Lower bounds from smaller clusters, for ⁷Li p̄ K⁻ μ⁻

Four point charges move in continuous three-dimensional space, with H = Σ pᵢ²/2mᵢ + Σᵢ<ⱼ qᵢqⱼ/rᵢⱼ and ħ = 1. Particles 1 to 4 are ⁷Li, p̄, K⁻, μ⁻, with charges +3, −1, −1, −1 and masses 61.84, 8.88, 4.672, 1 in muon masses, so that energies are in muonic hartree. Only Coulomb forces act, and nothing decays. E is the bottom of the spectrum, at zero total momentum. Labels such as 12 name groups of particles. Bound E by splitting H.

Bounds are rounded outwards (lower ones down, upper ones up), with each ν in the sums over pairs rounded down. Gaps, and percentages of them, come from the printed numbers.

If H is split into pieces, E is at least the sum of their ground energies. An attraction −g/r with kinetic energy νk²/2, where the momentum k is conjugate to the separation, has the ground energy −g²/(2ν). An isolated pair has ν = 1/mᵢ + 1/mⱼ:
attracting pairs | g | ν | energy alone
12 | 3 | 1/61.84 + 1/8.88 | −34.94
13 | 3 | 1/61.84 + 1/4.672 | −19.55
14 | 3 | 1/61.84 + 1 | −4.428

Drop the repulsions (23, 24, 34) and divide each particle's kinetic energy equally among its attractions. Rounded down, the pairs get ν₁₂ = 0.1180; ν₁₃ = 0.2194; ν₁₄ = 1.005, so E ≥ −½[9/0.1180 + 9/0.2194 + 9/1.005] ≥ −63.13. Better, particle 1 gives all to 12. Then ν₁₂ = 0.1287; ν₁₃ = 0.2140; ν₁₄ = 1, and E ≥ −½[9/0.1287 + 9/0.2140 + 9/1] ≥ −60.50.

At zero total momentum p₁ can be eliminated, and any combination Σcₙpₙ with cⱼ − cᵢ = 1 (and c₁ = 0) is conjugate to the separation of i and j. A semidefinite program picks
k₁₂ = p₂ + 0.081p₃ + 0.109p₄, ν₁₂ = 0.1285
k₁₃ = 0.025p₂ + p₃ + 0.053p₄, ν₁₃ = 0.229
k₁₄ = 0.002p₂ + 0.003p₃ + p₄, ν₁₄ = 1.013
To three decimals, Σνk² is 0.129p₂² + 0.23p₃² + 1.015p₄² + 0.032p₂·p₃ + 0.033p₂·p₄ + 0.033p₃·p₄, and twice the kinetic energy is 0.129p₂² + 0.23p₃² + 1.016p₄² + 0.032p₂·p₃ + 0.032p₂·p₄ + 0.032p₃·p₄. Unrounded, the latter minus the former is positive semidefinite. So E ≥ −½[9/0.1285 + 9/0.229 + 9/1.013] ≥ −59.12.

A triple can also keep part of a repulsion. Each takes a positive part of the kinetic form, which fixes its three ν (rounded here, with their shares of the isolated values; the rest of each is spent in triples that lack that pair). Its energy is at least inf (hφ)/φ for its Hamiltonian h and any φ > 0 (Barta). Here log φ is a polynomial of 255 terms in compactified distances, and Bernstein expansions verify the infimum. With optimized shares:
123: potential −2.79/r₁₂ − 2.67/r₁₃ + 1/r₂₃, with ν₁₂ = 0.1196 (93%), ν₁₃ = 0.1996 (87%), ν₂₃ = 0.2868 (88%). Its pair 12 alone would have −32.54, and the triple is above −41.111.
124: potential −0.21/r₁₂ − 1.47/r₁₄ + 1/r₂₄, with ν₁₂ = 0.009231 (7.2%), ν₁₄ = 0.442860 (44%), ν₂₄ = 0.440333 (40%). Its pair 14 alone would have −2.440, and the triple is above −2.660.
134: potential −0.33/r₁₃ − 1.53/r₁₄ + 1/r₃₄, with ν₁₃ = 0.03064 (13%), ν₁₄ = 0.57234 (56%), ν₃₄ = 0.58270 (48%). Its pair 14 alone would have −2.045, and the triple is above −2.104.
So E ≥ −41.111 − 2.660 − 2.104 ≥ −45.88.

From above, 200 correlated Gaussians give E ≤ −45.67, in ball arithmetic. Relative to that energy:
pieces | E ≥ | gap | seconds
pairs, equal shares | −63.13 | 38% | –
pairs, tuned shares | −60.50 | 32% | –
pairs, mixed momenta | −59.12 | 29% | 0.05
triples | −45.88 | 0.46% | 81
Thus −45.88 ≤ E ≤ −45.67, from the row for triples. Triples close 98% of the gap that pairs leave.

The rest is uncertified. The triples' own trial energies add up to −45.70, so up to about 86% of their gap comes from bounding them, and the rest from the splitting. With the repulsions dropped, the best triples would give about −59.0. In the Gaussian state the repulsion is 8.30 (23), 1.05 (24) and 1.03 (34), or 77% of the pairs' gap of 13.45. Each triple's mean in that state exceeds its bound. The last column is the loss, relative to |E|, of the best splitting without that triple and its copies.
triple | mean | excess, over all copies | loss without it
123 | −41.013 | 0.098 | 21%
124 | −2.638 | 0.022 | 3.4%
134 | −2.028 | 0.076 | 3.2%

The relaxations' optimal ⟨1/r⟩, beside the Gaussian state's:
pairs | coupling | pairs' optimum | triples' optimum | Gaussians
12 | −3 | 23.3 | 23 | 22.5
13 | −3 | 13.1 | 10 | 10.4
14 | −3 | 2.96 | 1.1 | 1.06
23 | +1 | dropped | 8.2 | 8.30
24 | +1 | dropped | 1.1 | 1.05
34 | +1 | dropped | 1.0 | 1.03